15 strictly correlated electrons in a power-law dot with a dome-shaped core

In the continuous plane, 15 electrons have a density ρ that is the sum of a part ∝ (1 − r²/4)³ for r < 2, holding 1, and a part ∝ (1 + r²/36)⁻⁴, holding 14. Pairs at distance d repel with w = exp(−d/5)/d. V is the least mean repulsion of any plan, a joint distribution of the 15 positions with density ρ.

Bounds on V are rounded outwards (lower ones down, upper ones up), and percentages come from the printed numbers unless stated otherwise.

A first bound uses only ∫r²ρ = 1·0.8 + 14·18 = 252.8. As Σ_{i<j} d² = 15Σ|r_i|² − |Σr_i|², the mean d² of the 105 pairs is at most (1/7)·252.8 ≈ 36.1, and since w is falling and convex in d², V is at least 105 times w at that d²: V ≥ 5.2.

Upper bounds. The mean number N(r) within r is 1, 2, … at r = 0.715, 1.07, 1.40, 1.74, 2.07, 2.39, 2.72, 3.06, 3.43, 3.84, 4.32, 4.92, 5.73, 7.12. Cut ρ into 1500 thin annuli of equal weight, deal them into 100 equally likely configurations, optimize each one's angles and rotate it at random. Placing electrons at N(r) = t, 1 + t, 2 + t, … for 0 < t < 1 gives V ≤ 13.9643, the zigzag t, 2 − t, 2 + t, 4 − t, 4 + t, … gives 13.8997, and annealing the deal gives 13.8761 (18 s).

Lower bounds. Suppose w ≥ g = u(r) + u(r′) + Σ_{l≤L} K_l(r, r′) cos lθ at all radii and mutual angles θ, where each kernel K_l is positive semidefinite. Summed over all pairs and self-pairs, its term is a sum of squared multipole moments, which average at least those of ρ (zero for l > 0). So V ≥ 14∫ρu + ½∬ρρK₀ − ½Σ∫ρK_l(r, r). A semidefinite program finds g in 20 radial splines, and interval arithmetic checks it everywhere, lowering it slightly where needed. Gaps to the best plan are relative to its repulsion:
L | unknowns | V ≥ | gap | time | g at r = r′ = 2.9
0 | 210 | 7.9765 | 43% | 5 s | 0.0540
1 | 420 | 11.7148 | 16% | 13 s | 0.1060 + 0.0776 cos θ
2 | 630 | 13.1154 | 5.5% | 11 s | 0.1426 + 0.1315 cos θ + 0.0430 cos 2θ
3 | 840 | 13.6342 | 1.7% | 16 s | 0.1664 + 0.1666 cos θ + 0.0701 cos 2θ + 0.0216 cos 3θ
4 | 1050 | 13.8006 | 0.54% | 20 s | 0.1821 + 0.1916 cos θ + 0.0893 cos 2θ + 0.0362 cos 3θ + 0.0104 cos 4θ
6 | 1470 | 13.8471 | 0.21% | 30 s | 0.1929 + 0.2094 cos θ + 0.1036 cos 2θ + 0.0476 cos 3θ + 0.0186 cos 4θ + 0.0057 cos 5θ + 0.0008 cos 6θ
8 | 1890 | 13.8485 | 0.20% | 40 s | 0.1924 + 0.2086 cos θ + 0.1029 cos 2θ + 0.0471 cos 3θ + 0.0183 cos 4θ + 0.0055 cos 5θ + 0.0007 cos 6θ + 0.0001 cos 7θ
Terms of g under 0.00005 in size are left out.

So 13.8485 ≤ V ≤ 13.8761. What follows is uncertified. In the best plan, multipole fluctuations account for 7% of the unrounded gap (l = 1), 9% (l = 2), 4% (l = 3) and 3% (l = 4). The rest is any other l, w − g on the plan's pairs, and discretization.

The bound's derivative approximates the Kantorovich potential v = δV/δρ; a trap −v would balance the repulsion. The last three columns are averages over the best plan, for an electron at r and for the count within r:
r | N(r) | ρ | v − v(11) | outward force | distance to nearest neighbour | count's variance
0.31 | 0.20 | 0.66 | 3.92 | 0.34 | 1.3 | 0.2
0.54 | 0.60 | 0.61 | 3.81 | 0.56 | 1.3 | 0.2
1.1 | 2.09 | 0.43 | 3.40 | 0.84 | 1.4 | 0.5
1.6 | 3.59 | 0.30 | 2.96 | 0.87 | 1.5 | 0.3
2.1 | 5.10 | 0.23 | 2.54 | 0.82 | 1.7 | 0.5
2.6 | 6.65 | 0.19 | 2.15 | 0.74 | 1.9 | 0.5
3.2 | 8.39 | 0.14 | 1.74 | 0.64 | 2.2 | 0.4
3.8 | 9.91 | 0.096 | 1.39 | 0.53 | 2.4 | 0.5
4.5 | 11.33 | 0.062 | 1.06 | 0.42 | 2.8 | 0.9
5.6 | 12.86 | 0.030 | 0.676 | 0.28 | 3.4 | 0.4
8.2 | 14.41 | 0.0055 | 0.203 | 0.11 | 5.3 | 0.3
11 | 14.83 | 0.0010 | 0 | 0.045 | 7.6 | 0.1

How closely the rounded series for g follow w at r = r′ = 2.9 (rounded and not yet lowered, they can slightly exceed it):
θ | w | L = 1 | L = 2 | L = 4 | L = 8
15° | 1.1353 | 0.1810 | 0.3069 | 0.4753 | 0.5269
30° | 0.4934 | 0.1732 | 0.2780 | 0.3875 | 0.4098
45° | 0.2890 | 0.1609 | 0.2356 | 0.2816 | 0.2845
60° | 0.1931 | 0.1448 | 0.1869 | 0.1919 | 0.1925
75° | 0.1398 | 0.1261 | 0.1394 | 0.1340 | 0.1383
90° | 0.1074 | 0.1060 | 0.0996 | 0.1032 | 0.1071
105° | 0.0866 | 0.0859 | 0.0713 | 0.0860 | 0.0865
120° | 0.0729 | 0.0672 | 0.0554 | 0.0727 | 0.0725
150° | 0.0582 | 0.0388 | 0.0502 | 0.0556 | 0.0582
180° | 0.0540 | 0.0284 | 0.0541 | 0.0540 | 0.0530

Each program's dual is a relaxed pair distribution. In any plan 15 + 2⟨Σ_{i<j} cos lθ⟩ is a mean square, but these distributions need to keep it nonnegative only for l ≤ L:
l | L = 1 | L = 2 | L = 4 | L = 8 | plan
1 | 0.3 | 0.5 | 0.2 | 0.2 | 0.2
2 | −186 | 0.6 | 1.3 | 1.2 | 0.7
3 | 55 | −168 | 2.2 | 2.9 | 4
4 | 198 | 69 | 6 | 3 | 3
5 | −47 | 26 | −87 | 15 | 13
6 | −141 | 156 | 81 | 3 | 10